The ground state's angular momentum in a quantum ring in a non-uniform field

The Hamiltonian H = (−i∇ − A)² acts on the continuum ring 2/3 < r < 1, with ∂ψ/∂r = 0 at r = 2/3 and ψ = 0 at r = 1. The field is B = 10 + 8r², in the hole too, so A_φ = 5r + 2r³. Which angular factor e^(imφ) has the lowest level E, and what is E?

Bounds are rounded outwards (lower ones down, upper ones up). Gaps come from the printed numbers.

The enclosed flux is Φ = 5r² + 2r⁴ quanta, and sector m has the potential (m − Φ)²/r². Since 212/81 ≤ Φ ≤ 7, any m < 2 or m > 7 has a higher potential everywhere than the nearer of those two, and can't be lowest. Put r = 2/3 + (1/3)x and call the radial function f(x). For f > 0 obeying the boundary conditions, a sector's lowest level lies within the range of Hf/f (Barta). When its numerator and denominator are expanded in x^j(1 − x)^(n − j), with n the larger degree, Hf/f is a weighted mean of the ratios of their coefficients. Numerical solutions suggest separating the sectors at 27.54.

m = 4: Hf = [−(26244 + 26244x + 6561x²)f″ − (13122 + 6561x)f′ + (12544 − 54656x + 38704x² + 41800x³ + 16009x⁴ + 3952x⁵ + 628x⁶ + 64x⁷ + 4x⁸)f]/(2916 + 2916x + 729x²), with f′(0) = 0.
  f = (1 − x)(51 + 51x − 14x² − 25x³ + 2x⁴ + 10x⁵ − 3x⁶), f′ = −130x − 33x² + 108x³ + 40x⁴ − 78x⁵ + 21x⁶,
  Hf/f = (4051464 + 8113692x + 4640170x² − 3283107x³ − 1365616x⁴ + 957564x⁵ − 577863x⁶ + 214347x⁷ + 229782x⁸ + 26202x⁹ − 8907x¹⁰ − 5548x¹¹ − 1236x¹² − 152x¹³ − 12x¹⁴)/(148716 + 297432x + 145071x² − 76545x³ − 77274x⁴ + 16767x⁵ + 21870x⁶ − 1458x⁷ − 2187x⁸).
The ratios are 4051464/148716 ≈ 27.24, 64834188/2379456 ≈ 27.25, 478801390/17544843 ≈ 27.29, 2159999805/78996627 ≈ 27.34, 6644802803/242585685 ≈ 27.39, 14739888627/537342984 ≈ 27.43, 24310626984/885264795 ≈ 27.46, 30285499077/1101927240 ≈ 27.48, 28639569573/1041450129 ≈ 27.50, 20461635423/743877432 ≈ 27.51, 10874758356/395411058 ≈ 27.50, 4170893310/151749369 ≈ 27.49, 1092209670/39772782 ≈ 27.46, 175060602/6377292 ≈ 27.45, 12990780/472392 ≈ 27.50, all below 27.54.

m = 2: Hf = [−(26244 + 26244x + 6561x²)f″ − (13122 + 6561x)f′ + (2500 + 24400x + 68836x² + 46984x³ + 16657x⁴ + 3952x⁵ + 628x⁶ + 64x⁷ + 4x⁸)f]/(2916 + 2916x + 729x²).
  f = (1 − x)(13 + 13x − 8x²), f′ = −42x + 24x²,
  Hf/f = (1134748 + 1845608x + 1664460x² + 1310460x³ + 276645x⁴ − 107955x⁵ − 73716x⁶ − 22620x⁷ − 4140x⁸ − 460x⁹ − 32x¹⁰)/(37908 + 75816x + 24057x² − 13851x³ − 5832x⁴).
The ratios are 1134748/37908 ≈ 29.93, 13193088/454896 ≈ 29.00, 69338592/2412261 ≈ 28.74, 217237788/7456941 ≈ 29.13, 449382897/14900031 ≈ 30.16, 640784439/20126961 ≈ 31.84, 636758172/18625221 ≈ 34.19, 434412558/11663271 ≈ 37.25, 194185917/4730481 ≈ 41.05, 51195483/1121931 ≈ 45.63, 6022998/118098 ≈ 51.00, all above 27.54.

m = 3: Hf = [−(26244 + 26244x + 6561x²)f″ − (13122 + 6561x)f′ + (961 − 15128x + 53770x² + 44392x³ + 16333x⁴ + 3952x⁵ + 628x⁶ + 64x⁷ + 4x⁸)f]/(2916 + 2916x + 729x²).
  f = (1 − x)(121 + 121x − 62x² − 47x³ + 24x⁴ + 9x⁵ − 4x⁶), f′ = −366x + 45x² + 284x³ − 75x⁴ − 78x⁵ + 28x⁶,
  Hf/f = (9721585 + 19937093x + 5757714x² − 5187086x³ − 1570178x⁴ − 187616x⁵ − 108450x⁶ + 680907x⁷ + 359988x⁸ + 31277x⁹ − 17948x¹⁰ − 8808x¹¹ − 1840x¹² − 220x¹³ − 16x¹⁴)/(352836 + 705672x + 260253x² − 229635x³ − 112266x⁴ + 61965x⁵ + 32076x⁶ − 5103x⁷ − 2916x⁸).
The ratios are 9721585/352836 ≈ 27.55, 156039283/5645376 ≈ 27.64, 1149604158/41542065 ≈ 27.67, 5157655676/186368121 ≈ 27.67, 15754696183/569549475 ≈ 27.66, 34683152619/1254498192 ≈ 27.65, 56774702682/2054239623 ≈ 27.64, 70229540187/2541217455 ≈ 27.64, 65986257960/2387370753 ≈ 27.64, 46876420197/1695794697 ≈ 27.64, 24793059636/897044706 ≈ 27.64, 9472502799/342912852 ≈ 27.62, 2473903782/89623260 ≈ 27.60, 396041643/14348907 ≈ 27.60, 29406402/1062882 ≈ 27.67, all above 27.54.

m = 5: Hf = [−(26244 + 26244x + 6561x²)f″ − (13122 + 6561x)f′ + (37249 − 94184x + 23638x² + 39208x³ + 15685x⁴ + 3952x⁵ + 628x⁶ + 64x⁷ + 4x⁸)f]/(2916 + 2916x + 729x²).
  f = (1 − x)(8 + 8x + x² − 8x³ + 3x⁴), f′ = −14x − 27x² + 44x³ − 15x⁴,
  Hf/f = (665408 + 1880236x + 299567x² − 998217x³ + 835926x⁴ − 275352x⁵ − 190425x⁶ + 1632x⁷ + 16611x⁸ + 6928x⁹ + 1376x¹⁰ + 160x¹¹ + 12x¹²)/(23328 + 46656x + 32076x² − 14580x³ − 13851x⁴ + 2916x⁵ + 2187x⁶).
The ratios are 665408/23328 ≈ 28.52, 9865132/326592 ≈ 30.21, 64899091/2084940 ≈ 31.13, 251800193/8004420 ≈ 31.46, 644948388/20543949 ≈ 31.39, 1153905300/37088604 ≈ 31.11, 1483852905/48256155 ≈ 30.75, 1385276256/45575622 ≈ 30.40, 933034464/31008015 ≈ 30.09, 442182240/14824944 ≈ 29.83, 139779918/4730481 ≈ 29.55, 26394903/905418 ≈ 29.15, 2243862/78732 ≈ 28.50, all above 27.54.

m = 6: Hf = [−(26244 + 26244x + 6561x²)f″ − (13122 + 6561x)f′ + (75076 − 133712x + 8572x² + 36616x³ + 15361x⁴ + 3952x⁵ + 628x⁶ + 64x⁷ + 4x⁸)f]/(2916 + 2916x + 729x²).
  f = (1 − x)(4 + 4x − x² − x³), f′ = −10x + 4x³,
  Hf/f = (562744 + 421556x − 103244x² + 344364x³ + 333048x⁴ + 32064x⁵ − 33657x⁶ − 16545x⁷ − 4308x⁸ − 676x⁹ − 68x¹⁰ − 4x¹¹)/(11664 + 23328x + 11664x² − 2916x³ − 3645x⁴ − 729x⁵).
The ratios are 562744/11664 ≈ 48.25, 6611740/151632 ≈ 43.60, 35063236/886464 ≈ 39.55, 111237948/3076380 ≈ 36.16, 235663416/7041411 ≈ 33.47, 351847584/11159532 ≈ 31.53, 379648215/12492873 ≈ 30.39, 297281826/9875034 ≈ 30.10, 165942270/5398245 ≈ 30.74, 62871876/1942056 ≈ 32.37, 14506371/413343 ≈ 35.10, 1535274/39366 ≈ 39.00, all above 27.54.

m = 7: Hf = [−(26244 + 26244x + 6561x²)f″ − (13122 + 6561x)f′ + (126025 − 173240x − 6494x² + 34024x³ + 15037x⁴ + 3952x⁵ + 628x⁶ + 64x⁷ + 4x⁸)f]/(2916 + 2916x + 729x²).
  f = (1 − x)(4 + 4x − x² − x³), f′ = −10x + 4x³,
  Hf/f = (766540 + 467240x − 372569x² + 262311x³ + 375978x⁴ + 48426x⁵ − 30741x⁶ − 16221x⁷ − 4308x⁸ − 676x⁹ − 68x¹⁰ − 4x¹¹)/(11664 + 23328x + 11664x² − 2916x³ − 3645x⁴ − 729x⁵).
The ratios are 766540/11664 ≈ 65.72, 8899180/151632 ≈ 58.69, 46459531/886464 ≈ 52.41, 144414090/3076380 ≈ 46.94, 298088982/7041411 ≈ 42.33, 430991064/11159532 ≈ 38.62, 447787035/12492873 ≈ 35.84, 336212370/9875034 ≈ 34.05, 179692668/5398245 ≈ 33.29, 65321316/1942056 ≈ 33.64, 14539176/413343 ≈ 35.17, 1495908/39366 ≈ 38.00, all above 27.54.

So the ground state has m = 4. Polynomials fitted to flatten Hf/f about the numerical energies, checked exactly, for it and for m = 3, which lies about 0.258 higher:
degree | E ≥ | E ≤ | m = 3 level ≥ | ≤ | E's gap/splitting | seconds
3 | 24 | 35 | 26 | 42 | 43 | 0.01
4 | 24 | 35 | 24.8 | 34.3 | 43 | 0.01
6 | 27.26 | 27.50 | 27.55 | 27.73 | 0.93 | 0.02
8 | 27.3788 | 27.3834 | 27.6376 | 27.6407 | 0.018 | 0.04
11 | 27.38104859 | 27.38104926 | 27.6391557 | 27.6391588 | 2.6e-6 | 0.05

The candidate sectors' lowest levels are about 31.318 (m = 2), 27.639 (m = 3), 27.381 (m = 4), 30.496 (m = 5), 36.922 (m = 6) and 46.584 (m = 7).

The lowest sector as B is scaled:
factor | m | lower | upper
0.3 | 1 | 26.1563 | 26.1564
0.55 | 2 | 26.3662 | 26.3663
0.85 | 3 | 26.7961 | 26.7962
1 | 4 | 27.3810 | 27.3811
1.1 | 4 | 27.2965 | 27.2966
So E is lower at factor 1.1 than at 1, although the field is stronger.